The lowest band of a two-dimensional electron in a stepped magnetic field

H = −∂²/∂x² + (−i∂/∂y − A(x))² + V(x) acts in the continuum plane. The field B = A′ is 1 for x < 0, 2 for 0 < x < 2, 0 for 2 < x < 3.5 and 1 for x > 3.5, and A(0) = 0. V is 0.5 for 0 < x < 2, and otherwise 0. Enclose E, the bottom of the spectrum.

Bounds are rounded outwards (lower ones down, upper ones up), and the least values of G and the parabolas' minima are rounded down. Gaps come from the printed numbers.

Here A = x, 2x, 4 and x + 0.5 in turn. For ψ = e^(iky)f(x), the potential for f is (A − k)² + V, with lowest level E(k). The commutator of the two velocities gives H ≥ B + V ≥ 0. Keeping some kinetic energy, H ≥ −0.5775∂²/∂x² + 0.65B + V, a potential with steps 0.65, 1.8, 0 and 0.65 whose spectrum starts above 0.530.

From above, take f = −6 + 7x − x² on 1 < x < 6, and 0 elsewhere.
x | ∫f² | ∫f′² | ∫Af² | ∫A²f²
1 to 2 | 181/30 | 49/3 | 209/10 | 2568/35
2 to 3.5 | 921/20 | 9/2 | 921/5 | 3684/5
3.5 to 6 | 625/12 | 125/6 | 31875/128 | 16875/14
The best k is ⟨A⟩ ≈ 4.35959, with energy 0.4000 + 19.3491 − 19.0060 + 0.0290 (the last from V), so E ≤ 0.773.

At k = 4.2, for any continuous F, expanding ∫(f′ + Ff)² ≥ 0 bounds E(k) by the least of G = F′ − F² + (A − 4.2)² + V.
x | F | G | least
below 0 | −4.24 + 0.9x | 0.5624 − 0.768x + 0.19x² | 0.562
0 to 0.5 | −4.24 + 1.6x | 1.7624 − 3.232x + 1.44x² | 0.506
0.5 to 1 | −4.32 + 1.76x | 1.2376 − 1.5936x + 0.9024x² | 0.534
1 to 1.5 | −4.24 + 1.68x | 1.8424 − 2.5536x + 1.1776x² | 0.458
1.5 to 2 | −3.94 + 1.48x | 4.0964 − 5.1376x + 1.8096x² | 0.461
2 to 2.5 | −3.78 + 1.4x | −12.8484 + 10.584x − 1.96x² | 0.479
2.5 to 3 | −1.58 + 0.52x | −1.9364 + 1.6432x − 0.2704x² | 0.481
3 to 3.5 | −1.46 + 0.48x | −1.6116 + 1.4016x − 0.2304x² | 0.471
3.5 to 4 | −2.16 + 0.68x | 9.7044 − 4.4624x + 0.5376x² | 0.456
4 to 4.5 | −2.32 + 0.72x | 9.0276 − 4.0592x + 0.4816x² | 0.474
above 4.5 | −3.13 + 0.9x | 4.7931 − 1.766x + 0.19x² | 0.689
So E(4.2) ≥ 0.456, against an uncertified estimate of 0.620. That is weaker than the commutator bound.

Outside −2.5 ≤ k ≤ 6.5, |A − k| ≥ 2.5 for 0 ≤ x ≤ 3.5. Any zero of A − k then has 2.5 magnetic lengths of uniform field on each side. Cut out with Neumann ends, that oscillator starts above 0.98|B|, and the potential is higher everywhere else, so E(k) ≥ 0.98. In between, E(k) − k² is a minimum of functions linear in k, so it's concave and lies above its chords. Fine step potentials bound E(k) at each node:
k | E(k) ≥ | parabola below E back to the last node (rounded) | its minimum
−2.5 | 1.000 | – | –
−1.3 | 1.035 | k² + 3.8292k + 4.3229 | 0.657 at −1.91
0 | 1.497 | k² + 1.6554k + 1.4970 | 0.811 at −0.83
2 | 2.362 | k² − 1.5675k + 1.4970 | 0.882 at 0.78
3.4 | 1.009 | k² − 6.3664k + 11.0949 | 0.962 at 3.18
4 | 0.635 | k² − 8.0233k + 16.7283 | 0.635 at 4
4.2 | 0.619 | k² − 8.2800k + 17.7550 | 0.615 at 4.14
4.5 | 0.680 | k² − 8.4967k + 18.6650 | 0.616 at 4.25
5.2 | 0.929 | k² − 9.3443k + 22.4793 | 0.650 at 4.67
5.8 | 0.992 | k² − 10.8950k + 30.5430 | 0.867 at 5.45
6.5 | 0.999 | k² − 12.2900k + 38.6340 | 0.872 at 6.15
The weakest stretch, 4 to 4.2, gives E ≥ 0.615.

Finite elements at k = 4.16 give E ≤ 0.618912. Adding nodes where the bound is weakest, with each E(k) bounded to five places:
nodes | weakest k | lower | gap/max abs(B) | seconds
2 | 2.00 | −20 | 10 | 0.9
4 | −0.40 | −3.5 | 2.1 | 1
7 | 3.43 | 0.31 | 0.15 | 2
11 | 4.14 | 0.6160 | 0.0015 | 4
15 | 4.16 | 0.618865 | 2.4e-5 | 4
With 15 nodes, the parabolas stay above the unrounded upper bound outside [4.14, 4.17], so any minimizing k lies there.

At k = 4.16, ⟨x⟩ ≈ 3.21, ⟨(A − k)²⟩ ≈ 0.188 and E″ ≈ 1.2, and the regions hold 7.5e-7, 0.0643, 0.5770 and 0.3586 of the state (uncertified). The band dips at least 0.381 below the bulk Landau level 1.